A strict-correlation bound on the ground state of four electrons hopping on 8 sites of a kagome lattice

A finite lattice model has four spin-polarized electrons, at most one per site. Along two unit vectors at 60°, the sites are A (2,0), B (4,0), C (2,1), D (3,1), E (2,2), F (0,3), G (1,3), H (2,3):

   A   B
    C D
     E
  F G H

The Coulomb pair energy 120/r is rounded to w = 120, 69, 60, 45, 40, 33 at squared distances r² = 1, 3, 4, 7, 9, 13. A trap 24r² around E gives the rounded site energies v = A 96, B 96, C 24, D 24, E 0, F 72, G 24, H 24. With n_i counting the particles on site i, the Hamiltonian is Ĥ = T + Σ v_i n_i + W, where W is the total repulsion and T hops with amplitude −t = −30 along the bonds AC, BD, CD, CE, DE, EG, EH, FG, GH. E₀ is its lowest eigenvalue.

Bounds are rounded outwards (lower ones down, upper ones up). Gaps come from the printed numbers.

The pair energies are
   B   C   D   E  F   G   H
A 60 120  69  60 45  45  40
B     69 120  60 33  40  45
C        120 120 60  69  60
D            120 45  60  69
E                69 120 120
F                   120  60
G                       120

Upper bounds. Without hopping, the best configuration (list of occupied sites) is BCFH, with repulsion 69 + 33 + 45 + 60 + 60 + 60 = 327 and site energy 216, so E₀ ≤ 543. A trial vector from diagonalizing 70 states gives E₀ ≤ 433.39, with ⟨n⟩ = A 0.46, B 0.50, C 0.49, D 0.48, E 0.22, F 0.81, G 0.29, H 0.75. Gaps are relative to the 109.61 that hopping gains.

Lower bounds. For any potential u, Ĥ = (T + Σ (v_i + u_i) n_i) + (W − Σ u_i n_i). The first part describes free fermions, and is at least the sum of its lowest filled levels, which are rounded down here. The second is classical, and is at least its minimum over the 70 configurations.
1. Take u = 0. The filled levels sum to −65.48 − 13.00 + 38.38 + 38.98 = −1.12. The classical minimum is 283, at ABFH. So E₀ ≥ 281.88 (gap 138%).
2. Take u = −v, which leaves bare hopping. The filled levels sum to −82.27 − 45.40 − 18.55 − 7.78 = −154.00. The classical minimum is 327 + 216 = 543, at BCFH. So E₀ ≥ 389.00 (gap 40%).
3. Take the mean field of the trial occupations, Σ_{j≠i} w_ij ⟨n_j⟩, rounded and shifted: u = (32, 21, 104, 100, 172, 0, 134, 30). The filled levels sum to 30.67 + 65.27 + 68.58 + 104.62 = 269.14. The classical minimum is 385 − 359 = 26, at ABEG. So E₀ ≥ 295.14 (gap 126%).
4. Maximize over u, which is Kohn–Sham theory with the strictly correlated functional, and round: u = (0, 0, 86, 87, 135, 47, 118, 62). The filled levels sum to 33.87 + 63.22 + 80.90 + 106.83 = 284.82. The classical minimum is 385 − 253 = 132, at ABEG (tied with ADFG, ADFH, BCFH and CDFH). So E₀ ≥ 416.82 (gap 15%).

Before u is rounded, mixtures of the free ground states and of the classical minima share one density, A 0.57, B 0.58, C 0.43, D 0.42, E 0.26, F 0.74, G 0.32, H 0.68 (uncertified). The determinant of the filled levels is itself a trial state, with energy at most 441.2. The gap of 16.57 has two sources: the trial vector lies 3.60 above step 4's sum of levels and 12.97 above its classical minimum. Eight of the vector's likeliest configurations are
configuration | repulsion W | Σu | W − Σu above its minimum | probability
BCFH | 69 + 33 + 45 + 60 + 60 + 60 = 327 | 195 | 0 | 0.162
ADFH | 69 + 45 + 40 + 45 + 69 + 60 = 328 | 196 | 0 | 0.146
CDFH | 120 + 60 + 60 + 45 + 69 + 60 = 414 | 282 | 0 | 0.109
ABFH | 60 + 45 + 40 + 33 + 45 + 60 = 283 | 109 | 42 | 0.072
BCGH | 69 + 40 + 45 + 69 + 60 + 120 = 403 | 266 | 5 | 0.046
ADGH | 69 + 45 + 40 + 60 + 69 + 120 = 403 | 267 | 4 | 0.043
BCEF | 69 + 60 + 33 + 120 + 60 + 69 = 411 | 268 | 11 | 0.033
ADEF | 69 + 60 + 45 + 120 + 45 + 69 = 408 | 269 | 7 | 0.032

Changing the hopping, with u optimized anew and each gap relative to that hopping's gain:
t | E₀ ≥, with u = 0 | E₀ ≥, best u | E₀ ≤ | gap
2 | 352.8 | 538.39 | 541.99 | 356%
8 | 344.5 | 517.27 | 527.67 | 68%
20 | 317.5 | 464.59 | 479.73 | 24%
30 | 281.8 | 416.82 | 433.39 | 15%
80 | 50.6 | 165.59 | 184.79 | 5.4%
200 | −555.4 | −448.12 | −427.41 | 2.1%